Bounds from concavity in the t–J model on the two-leg ladder at n = 1/4

Spin-½ electrons move on an infinite one-dimensional lattice with sites A and B in each cell, and the operators c are projected so that no site is doubly occupied. Each cell's bonds, with the far end's cell offset in brackets, are of two types:
  α (legs): A–A(1), B–B(1), with t = 1, J = 0.4
  β (rungs): A–B, with t = 0.5, J = 0.1
Each site has three bonds.

  H = Σ_bonds [−t T_ij + J(S_i·S_j − (1/4) n_i n_j)],

with T_ij = Σ_σ (c†_iσ c_jσ + h.c.), n_i = n_i↑ + n_i↓ and S_i the spin at i. There are n = 1/4 electrons per site, or 1/2 per cell, and e is the ground-state energy per site. Let x = 0.5 be the hopping on the β bonds. What do energy bounds at other values of x prove about w = ⟨∂H/∂x⟩ per site, in any ground state at x = 0.5?

Bounds on e and w are rounded outwards (lower ones down, upper ones up). Gaps come from the printed numbers.

Here w = −0.5⟨T_ij on β bonds⟩, averaged over equivalent terms. The ground state at x = 0.5 is a trial state at any other x, so e(x) ≤ e(0.5) + (x − 0.5)w. A lower bound at a larger x therefore limits w from below, and one at a smaller x from above.

Lower bounds come from Anderson's argument. In a symmetry-averaged state equivalent terms have equal means, so one cell of H − μ Σ n_i has the same mean as any cluster operator h with the same total coefficient for each type of term. That mean is at least the lowest level of h over all particle numbers. All sites are equivalent. The coefficients are optimized on the sites A0 B0 A1 B1 A2, and then on A0 B0 A1 B1 A2 B2 A3 B3 A4 B4, there with T_ij and S_i·S_j allowed on further pairs, in 3 s a point. Sites are named by position, so B1 is site B of cell 1. Upper bounds are from matrix-product states of bond dimension up to 56. The gap between the two is given relative to the energy that the upper bound gains over uncorrelated sites, filled at random.

At x = 0.5, with sites numbered from 1 as listed, the coefficients on five sites, at μ = −1.77, round to
  h = −0.08 T_13 − 0.72 T_24 − 1.2 T_35 − 0.1 T_12 − 0.4 T_34 − 0.46 S_1·S_3 + 0.38 S_2·S_4 + 0.88 S_3·S_5 − 0.02 S_1·S_2 + 0.12 S_3·S_4 + 0.91 n_1 n_3 − 0.22 n_2 n_4 − 0.89 n_3 n_5 + 0.085 n_1 n_2 − 0.11 n_3 n_4 − 0.12 n_1 + 0.57 n_2 + 1.3 n_3 + 0.82 n_4 + 0.97 n_5.
With 0, 1, 2, … electrons the lowest levels are about 0.00, −0.293, −0.295, 0.01, 0.94, 2.33. The proved minimum gives e ≥ [−0.2954 − 1.77 × 0.5]/2 = −0.5902. A separate certificate, not shown, has less rounded coefficients, and its own minimum over all particle numbers gives −0.5895.

At x = 1, the coefficients on five sites, at μ = −1.92, round to
  h = −0.46 T_13 − 0.53 T_24 − 1.01 T_35 − 0.27 T_12 − 0.73 T_34 − 0.08 S_1·S_3 + 0.22 S_2·S_4 + 0.66 S_3·S_5 − 0.05 S_1·S_2 + 0.15 S_3·S_4 + 0.4 n_1 n_3 − 0.01 n_2 n_4 − 0.59 n_3 n_5 + 0.12 n_1 n_2 − 0.145 n_3 n_4 + 0.28 n_1 + 0.42 n_2 + 1.63 n_3 + 0.81 n_4 + 0.7 n_5.
The levels are about 0.00, −0.436, −0.434, 0.14, 1.15, 2.95. The proved minimum gives e ≥ [−0.4357 − 1.92 × 0.5]/2 ≥ −0.6979. A separate certificate with less rounded coefficients gives −0.6977.

The table's other lower bounds, including all those on 10 sites, come from separate certificates that are not shown. Unless stated otherwise, what follows uses the better lower bound in each row.
x | lower bound, 5 sites | lower bound, 10 sites | upper bound | uncorrelated sites | gap
0 | −0.5043 | −0.4768 | – | – | –
0.125 | −0.5212 | −0.4836 | – | – | –
0.25 | −0.5422 | −0.4978 | −0.4752 | −0.0070 | 4.8%
0.375 | −0.5650 | −0.5182 | – | – | –
0.5 | −0.5895 | −0.5416 | −0.5203 | −0.0070 | 4.1%
0.75 | −0.6420 | −0.5932 | – | – | –
1 | −0.6977 | −0.6480 | −0.6272 | −0.0070 | 3.4%
1.5 | −0.8138 | −0.7625 | – | – | –
2 | −0.9334 | −0.8805 | – | – | –

The chords from x = 0.5 are:
  to 0: w ≤ (−0.5203 + 0.4768)/0.5 ≤ −0.087
  to 0.125: w ≤ (−0.5203 + 0.4836)/0.375 ≤ −0.097
  to 0.25: w ≤ (−0.5203 + 0.4978)/0.25 ≤ −0.090
  to 0.375: w ≤ (−0.5203 + 0.5182)/0.125 ≤ −0.016
  to 0.75: w ≥ (−0.5932 + 0.5203)/0.25 ≥ −0.292
  to 1: w ≥ (−0.6480 + 0.5203)/0.5 ≥ −0.256
  to 1.5: w ≥ (−0.7625 + 0.5203) ≥ −0.243
  to 2: w ≥ (−0.8805 + 0.5203)/1.5 ≥ −0.241
So −0.241 ≤ w ≤ −0.097, from x = 2 and 0.125. The trial state has −0.198 (uncertified). With five sites the range is −0.276 to −0.032. The short chord to 0.75 is not the best, and over so small a step the gap 0.0213 amounts to 0.085 in w.

At x = 0.25 the best chords go to 1.5 and 0: w ≥ (−0.7625 + 0.4752)/1.25 ≥ −0.230 and w ≤ (−0.4752 + 0.4768)/0.25 ≤ 0.007, against −0.154 in the trial state.
At x = 1 the best chords go to 2 and 0.375: w ≥ (−0.8805 + 0.6272) ≥ −0.254 and w ≤ (−0.6272 + 0.5182)/0.625 ≤ −0.174, against −0.224 in the trial state.
These two ranges overlap, so they do not prove that w changes at all. Concavity also fills in the table: e(0.625) is at least the average of −0.5416 and −0.5932, so at least −0.5674, and at most −0.5203 + 0.125 × (−0.097) ≤ −0.5324.